Weighted clusters for a compass–Γ-type model on the rhombohedral lattice, K = (−1, −1), Γ = 0.2

Spins 1/2 with Pauli matrices σ = (X, Y, Z) sit on the infinite rhombohedral lattice (triangular layers in ABC stacking). Its 3D cell has three sites (A1 to A3), and A1(1,−1,0) is A1 shifted by (1,−1,0) cells. Each cell's 18 bonds form two symmetry classes:
class 1, K₁ = −1: x-bonds A1–A1(1,−1,0), A2–A2(1,0,0), A3–A3(0,1,0); y-bonds A1–A1(1,0,0), A2–A2(0,1,0), A3–A3(1,−1,0); z-bonds A1–A1(0,1,0), A2–A2(1,−1,0), A3–A3(1,0,0) (in a layer, making sheets)
class 2, K₂ = −1: x-bonds A1–A2(−1,0,0), A1–A3(−1,1,0), A2–A3(0,1,−1); y-bonds A1–A2(−1,1,0), A1–A3(0,1,0), A2–A3(1,0,−1); z-bonds A1–A2, A1–A3, A2–A3(0,0,−1) (between layers, making a connected net)
H = Σ K σᵞᵢσᵞⱼ + Γ Σ (σᵅᵢσᵝⱼ + σᵝᵢσᵅⱼ) counts each bond once, with Γ = 0.2. Here γ is the bond's own axis, and α and β are the other two. Bound the ground-state energy per site, e.

Bounds are rounded outwards (lower ones down, upper ones up). Unless stated otherwise, gaps and percentages come from the printed numbers.

Let k₁, k₂ be the means of ⟨σᵞσᵞ⟩ over each class and g₁, g₂ those of ⟨σᵅσᵝ + σᵝσᵅ⟩ over each class. Then e = −3k₁ − 3k₂ + 0.6 g₁ + 0.6 g₂. A symmetry that permutes the bonds' axes permutes X, Y and Z with them, by a rotation that includes time reversal if the permutation is odd. One bond is diagonal in Bell states, with levels 1, 1, −1.4, −0.6. Term by term, e ≥ −6 × 1.4 = −8.4000.

Any state bounds e from above. These repeat a unit along the given cell vectors, perhaps with commuting or disjoint gates on top, so that interval arithmetic can evaluate them on the infinite lattice.
optimized unit | repeated by | e ≤
three unentangled spins | (1,0,0) (0,1,0) (0,0,1) | −2.4 + 10⁻⁶
three spins with 18 commuting gates exp(−iθSᶻSᶻ), one a bond, in local axes | (1,0,0) (0,1,0) (0,0,1) | −2.6050
one 15-site cluster | (3,−1,0) (1,0,1) (1,−2,0) | −2.5145
one 15-site cluster joined by three 4-site and one 3-site gate | (3,−1,0) (1,0,1) (1,−2,0) | −2.5682

For Anderson's cluster bound, spread one cell's total couplings, −9 for k₁, −9 for k₂, 1.8 for g₁ and 1.8 for g₂, over the matching terms in a cluster, to make an operator W. Averaged over its symmetry copies, ⟨W⟩ = 3e in the ground state, so e ≥ λ/3 for its lowest eigenvalue λ. The weights can be tuned, and other terms added with weights that cancel over equivalent places, since neither changes that average. These are five of 38 clusters tried with tuned weights, each the best trade-off of bound and simplicity in its size range, except IV, picked as a weaker contrast:
I, a triangle with two of its 22 neighbours: A1, A1(0,−1,0), A2(−1,0,0), A1(−1,0,0), A3
II, a square with three of its 26 neighbours: A1, A2, A2(0,1,0), A1(0,1,0), A1(1,0,0), A1(1,−1,0), A1(1,1,0)
III, a triangle with five of its 22 neighbours: A1, A1(0,−1,0), A2(−1,0,0), A1(1,−1,0), A2(0,−1,0), A2, A1(−1,0,0), A1(1,−2,0)
IV, A1 with three of its twelve neighbours and four further sites: A1, A2, A2(−1,0,0), A2(−1,1,0), A3(0,0,−1), A3(0,1,−1), A3(−1,1,−1), A1(0,0,−1)
V, a triangle with seven of its 22 neighbours: A1, A2, A2(−1,0,0), A1(0,−1,0), A1(1,−1,0), A2(0,−1,0), A2(−1,1,0), A1(−1,0,0), A1(1,0,0), A3(0,0,−1)

The table has certified lower bounds on e, with the number of free weights in brackets. The gap is from a row's best bound to the best trial state's energy, relative to that energy's magnitude, 2.6050.
cluster | sites | bonds by class | equal weights | tuned weights | added pair terms | added four-site terms | gap | seconds
I | 5 | 3+5 | −3.6473 | −3.5901 (12) | −3.3430 (60) | −3.2852 (114) | 26% | 0.8
II | 7 | 8+6 | −3.3808 | −3.2840 (24) | −3.1058 (138) | not run | 19% | 7
III | 8 | 10+8 | −3.2753 | −3.1863 (32) | −3.0196 (205) | not run | 16% | 14
IV | 8 | 6+12 | −3.4730 | −3.3688 (8) | −3.0457 (49) | not run | 17% | 3
V | 10 | 12+12 | −3.1975 | −3.0617 (44) | not run | not run | 18% | 8
On III, tuned weights close 13% of the gap from −3.2753 and added pair terms 25%.

Number the sites of IV from 1 to 8. Each row's terms share its weight evenly.
for | terms | equal weight | mean in a ground state of that W | tuned weight
k₁ | 2–3, 2–4, 3–4 | −4.5 | 0.548 | −1.4
k₁ | 5–6, 5–7, 6–7 | −4.5 | 0.495 | −7.6
k₂ | 1–2, 1–3, 1–4 | −2.25 | 0.520 | −0.4
k₂ | 2–5, 3–7, 4–6 | −2.25 | 0.349 | −2.7
k₂ | 2–6, 3–5, 4–7 | −2.25 | 0.362 | −2
k₂ | 5–8, 6–8, 7–8 | −2.25 | 0.443 | −3.9
g₁ | 2–3, 2–4, 3–4 | 0.9 | −0.766 | 0.4
g₁ | 5–6, 5–7, 6–7 | 0.9 | −0.614 | 1.4
g₂ | 1–2, 1–3, 1–4 | 0.45 | −0.662 | 0.2
g₂ | 2–5, 3–7, 4–6 | 0.45 | −0.357 | 0.3
g₂ | 2–6, 3–5, 4–7 | 0.45 | −0.275 | 0.7
g₂ | 5–8, 6–8, 7–8 | 0.45 | −0.294 | 0.6
Equal weights let k₂ be 0.349 on 2–5 but 0.520 on the equivalent 1–2. Tuning gives these two terms the weights −0.90 and −0.13, and both means become 0.436 in a mixture of the tuned W's lowest states. With these rounded weights, interval Cholesky factorization proves W ≥ −10.1067, so e ≥ −3.3689. The table's −3.3688 comes from a separate certificate, with the weights tuned to seven decimals.

That optimum still tells apart operators that the lattice makes equivalent. Added terms equalize the sets (a), (b) and (c) in turn, each the best of up to four tried, using nine of the 41 further free weights.
set | added terms | mean just before its turn | weight
(a) | X₁X₂, Y₁Y₃, Z₁Z₄ | 0.311 | 0.64
(a) | X₂X₅, Y₃Y₇, Z₄Z₆ | 0.359 | 0.91
(a) | X₄X₇, Y₂Y₆, Z₃Z₅ | −0.110 | −1.1
(a) | X₅X₈, Y₇Y₈, Z₆Z₈ | 0.122 | −0.45
(b) | X₁Y₂, Z₁X₄, Y₁Z₃ | −0.117 | 0.95
(b) | X₂Y₅, Z₄X₆, Y₃Z₇ | −0.308 | −3.36
(b) | X₄Y₇, Z₃X₅, Y₂Z₆ | −0.183 | 2.51
(b) | X₅Y₈, Z₆X₈, Y₇Z₈ | −0.164 | −0.1
(c) | X₁Z₃, Y₁X₄, Z₁Y₂ | −0.021 | 0.53
(c) | X₃Z₇, Y₄X₆, Z₂Y₅ | −0.213 | −1.05
(c) | X₂Z₆, Y₃X₅, Z₄Y₇ | −0.067 | 0.61
(c) | X₇Z₈, Y₆X₈, Z₅Y₈ | −0.134 | −0.09
The twelve earlier weights are now −3.67, −5.33, −0.98, −2.58, −3.54, −1.9, 0.61, 1.19, −0.48, 2.44, −0.68, 0.52. With this rounding, W ≥ −9.3196, so e ≥ −3.1066, a gain of 0.2623. With unrounded weights, the three steps bring 58.6%, 29.8% and 11.6% of the gain. The table's −3.0457 comes from a separate certificate, with all 49 free weights tuned to seven decimals.

The best lower bound is the table's entry for III with added pair terms, whose certificate isn't printed. So −3.0196 ≤ e ≤ −2.6050, which is 0.2050 to 0.6196 below the unentangled state's −2.4.
uncertified mean | optimum of cluster III | best trial state | difference × coefficient in e
k₁ | 0.4021 | 0.3613 | 0.1224
k₂ | 0.4212 | 0.3628 | 0.1752
g₁ | −0.4090 | −0.3643 | 0.0268
g₂ | −0.5067 | −0.3570 | 0.0898
The last column adds up to 0.4142, which differs from cluster III's gap of 0.4146 owing to rounding.

Retuning cluster III, without added terms, at other values of Γ gives these bounds, beside its uncertified means:
Γ | e ≥ | k₁ | k₂ | g₁ | g₂
−0.4 | −4.4576 | 0.39 | 0.44 | 0.78 | 0.87
−0.2 | −3.4804 | 0.40 | 0.45 | 0.75 | 0.83
0 | −2.8168 | 0.43 | 0.51 | 0.00 | 0.0002
0.4 | −3.7931 | 0.38 | 0.46 | −0.45 | −0.62
0.6 | −4.4505 | 0.37 | 0.44 | −0.48 | −0.64
1 | −5.8210 | 0.35 | 0.43 | −0.50 | −0.66
Used as a trial state at another Γ, the original ground state has energy e + (3g₁ + 3g₂)(Γ − 0.2), which can't be below that row's bound. Since e ≤ −2.6050, Γ = 1 gives 3g₁ + 3g₂ ≥ (−5.8210 + 2.6050)/0.8 ≥ −4.020 and Γ = 0 gives 3g₁ + 3g₂ ≤ (−2.8168 + 2.6050)/(−0.2) ≤ 1.059.